Lower bounds from smaller clusters, for charges (−1, +3, +1, −3) of masses (5, 1, 1, 1) in a plane

Four point charges move in a continuous plane, with H = Σ pᵢ²/2mᵢ + Σᵢ<ⱼ qᵢqⱼ/rᵢⱼ and ħ = 1. Particles 1 to 4 have charges −1, +3, +1, −3 and masses 5, 1, 1, 1. E is the bottom of the spectrum, at zero total momentum. Labels such as 12 name groups of particles. Bound E by splitting H.

Bounds are rounded outwards (lower ones down, upper ones up). Gaps, and percentages of them, come from the printed numbers.

If H is split into pieces, E is at least the sum of their ground energies. An attraction −g/r with kinetic energy νk²/2, where the momentum k is conjugate to the separation, has the ground energy −2g²/ν. An isolated pair has ν = 1/mᵢ + 1/mⱼ:
attracting pairs | g | ν | energy alone
12 | 3 | 1.2 | −15
13 | 1 | 1.2 | −5/3
24 | 9 | 2 | −81
34 | 3 | 2 | −9

Drop the repulsions (14, 23) and divide each particle's kinetic energy equally among its attractions. Rounded down, the pairs get ν₁₂ = ν₁₃ = 0.6; ν₂₄ = ν₃₄ = 1, so E ≥ −2[9/0.6 + 1/0.6 + 81/1 + 9/1] ≥ −213.34. Better, particle 1 gives all to 12; 2 gives 0.35 to 12 and 0.65 to 24; 3 gives 0.25 to 13 and 0.75 to 34; 4 gives all to 24. Then ν₁₂ = 0.55; ν₁₃ = 0.25; ν₂₄ = 1.65; ν₃₄ = 0.75, and E ≥ −2[9/0.55 + 1/0.25 + 81/1.65 + 9/0.75] ≥ −162.91.

At zero total momentum p₁ can be eliminated, and any combination Σcₙpₙ with cⱼ − cᵢ = 1 (and c₁ = 0) is conjugate to the separation of i and j. A semidefinite program picks
k₁₂ = p₂ + 0.409p₃ + 0.739p₄, ν₁₂ = 0.815
k₁₃ = 0.193p₂ + p₃ + 0.222p₄, ν₁₃ = 0.395
k₂₄ = −0.422p₂ + 0.099p₃ + 0.578p₄, ν₂₄ = 1.921
k₃₄ = 0.145p₂ − 0.725p₃ + 0.275p₄, ν₃₄ = 1.23
To three decimals, Σνk² is 1.198p₂² + 1.197p₃² + 1.199p₄² + 0.4p₂·p₃ + 0.399p₂·p₄ + 0.397p₃·p₄, and twice the kinetic energy is 1.2p₂² + 1.2p₃² + 1.2p₄² + 0.4p₂·p₃ + 0.4p₂·p₄ + 0.4p₃·p₄. Unrounded, the latter minus the former is positive semidefinite. So E ≥ −2[9/0.815 + 1/0.395 + 81/1.921 + 9/1.23] ≥ −126.12.

A triple can also keep part of a repulsion. Each takes a positive part of the kinetic form, which fixes its three ν (rounded here, with their shares of the isolated values; the rest of each is spent in triples that lack that pair). Its energy is at least inf (hφ)/φ for its Hamiltonian h and any φ > 0 (Barta). Here log φ is a polynomial of 255 terms in compactified distances, and Bernstein expansions verify the infimum. With optimized shares:
123: potential −0.09/r₁₂ − 0.5/r₁₃ + 0.09/r₂₃, with ν₁₂ = 0.08702 (7.3%), ν₁₃ = 0.47111 (39%), ν₂₃ = 0.21622 (11%). Its pair 13 alone would have −1.061, and the triple is above −1.110.
124: potential −2.91/r₁₂ − 5.76/r₂₄ + 2.97/r₁₄, with ν₁₂ = 0.9743 (81%), ν₂₄ = 1.2819 (64%), ν₁₄ = 0.5093 (42%). Its pair 24 alone would have −51.76, and the triple is above −52.409.
134: potential −0.5/r₁₃ − 0.06/r₃₄ + 0.03/r₁₄, with ν₁₃ = 0.4951 (41%), ν₃₄ = 0.3228 (16%), ν₁₄ = 0.0262 (2.2%). Its pair 13 alone would have −1.010, and the triple is above −1.080.
234: potential −3.24/r₂₄ − 2.94/r₃₄ + 2.91/r₂₃, with ν₂₄ = 0.7180 (36%), ν₃₄ = 1.1867 (59%), ν₂₃ = 0.5430 (27%). Its pair 24 alone would have −29.24, and the triple is above −29.593.
So E ≥ −1.110 − 52.409 − 1.080 − 29.593 ≥ −84.20.

From above, 200 correlated Gaussians give E ≤ −82.75, in ball arithmetic. Relative to that energy:
pieces | E ≥ | gap | seconds
pairs, equal shares | −213.34 | 158% | –
pairs, tuned shares | −162.91 | 97% | –
pairs, mixed momenta | −126.12 | 52% | 0.04
triples | −84.20 | 1.8% | 160
Thus −84.20 ≤ E ≤ −82.75, from the row for triples. Triples close 97% of the gap that pairs leave.

The rest is uncertified. The triples' own trial energies add up to −83.52, so up to about 47% of their gap comes from bounding them, and the rest from the splitting. With the repulsions dropped, the best triples would give about −123. In the Gaussian state the repulsion is 5.22 (14) and 4.29 (23), or 22% of the pairs' gap of 43.37. Each triple's mean in that state exceeds its bound. The last column is the loss, relative to |E|, of the best splitting without that triple and its copies.
triple | mean | excess, over all copies | loss without it
123 | −1.012 | 0.098 | under 0.5%
124 | −51.738 | 0.671 | 25%
134 | −0.993 | 0.087 | under 0.5%
234 | −29.006 | 0.587 | 13%

The relaxations' optimal ⟨1/r⟩, beside the Gaussian state's:
pairs | coupling | pairs' optimum | triples' optimum | Gaussians
12 | −3 | 14.7 | 4.1 | 1.95
13 | −1 | 10.1 | 4.1 | 3.36
14 | +3 | dropped | 3.2 | 1.74
23 | +3 | dropped | 2.4 | 1.43
24 | −9 | 18.7 | 18 | 17.9
34 | −3 | 9.76 | 3.0 | 1.51